The low levels of Li₂H₄⁹⁺ as a piece of the diamond lattice

Nuclei 1–6, of charges 1, 1, 3, 3, 1, 1, are fixed at (0,1,3), (1,0,2), (2,1,1), (3,2,2), (4,3,1) and (5,2,0), in units of 1/√3. An electron in ℝ³, at distances r₁, …, r₆ from them, has H = −½Δ − 1/r₁ − 1/r₂ − 3/r₃ − 3/r₄ − 1/r₅ − 1/r₆ in atomic units. Which levels lie below −5.445, and in what order?

Bounds are rounded outwards (lower ones down, upper ones up). Gaps come from the printed bounds.

The point group Ci makes the sites within {1,6}, {2,5} and {3,4} equivalent. Its 2 symmetry sectors are named here by a function that belongs to each, about the centroid, (s) being the invariant one. The second level of (s) is called 2(s). One s orbital on each of the 6 sites spans 3×(s) and 3×(x), and the 18 p orbitals span 9×(s) and 9×(x).

The table gives the distances Rᵢⱼ and, from their unrounded values, the potential of the other charges Zⱼ and ⟨H⟩ (rounded up) in each nucleus's own 1s orbital.
site | to 1 | to 2 | to 3 | to 4 | to 5 | to 6 | Σ Zⱼ/Rᵢⱼ | 1s energy
1 | 0 | 1 | 1.63 | 1.91 | 2.83 | 3.42 | 5.05 | −4.98
2 | 1 | 0 | 1 | 1.63 | 2.52 | 2.83 | 6.59 | −5.80
3 | 1.63 | 1 | 0 | 1 | 1.63 | 1.91 | 5.75 | −10.2

By Birman–Schwinger, the levels below −(3.3)²/2 are as many as the eigenvalues above 3.3 of Σ ZᵢPᵢₙ/n, where Zᵢ is site i's charge and Pᵢₙ projects on its shell n of Sturmians (hydrogen orbitals with exponent 3.3) in the inner product of −½Δ + 5.445. Past shell N, replacing 1/n by 0 can only lower that count, and by 1/(N+1) only raise it. The larger count is finite once 10/(N+1) < 3.3, from N = 3 on. Interval arithmetic gives these numbers of levels in each sector, and of states in all:
N | (s) | (x) | states | time
2 | ≥1 | ≥0 | ≥1 | 4 ms
3 | 1–4 | 1–4 | 2–8 | 10 ms
4 | 1–3 | 2–3 | 3–6 | 20 ms
6 | 2 | 3 | 5 | 70 ms
So exactly 5 states, not counting spin, lie below −5.445.

Moving the exponent from 3.3 until a count changes encloses each level E.
level | N=4 (90 ms) | N=6 (0.2 s) | N=9 (1.6 s) | functions | last gap/(−E)
1(s) | [−11.6, −9.7] | [−11.16, −10.64] | [−11.03, −10.86] | 855 | 2%
2(s) | [−6.33, −4.75] | [−5.95, −5.50] | [−5.868, −5.791] | 855 | 1%
1(x) | [−10.2, −7.3] | [−9.41, −8.48] | [−9.19, −8.91] | 855 | 3%
2(x) | [−6.81, −5.64] | [−6.59, −6.35] | [−6.549, −6.510] | 855 | 0.6%
3(x) | [−6.12, −5.24] | [−5.99, −5.83] | [−5.961, −5.941] | 855 | 0.3%
Of 6 pairs of levels in different sectors, these columns order 3, 5 and 6. N = 9 proves 1(s) < 1(x) < 2(x) < 3(x) < 2(s).

The first excitation, to 1(x), costs between 1.67 and 2.12.

With all lengths times 0.5, N = 9 gives 1(s) in [−16.762, −16.703], 1(x) in [−11.009, −10.941], 2(x) in [−9.145, −9.113], 3(x) in [−8.2371, −8.2283] and 2(s) in [−7.628, −7.574]. So these levels have the same order at both sizes.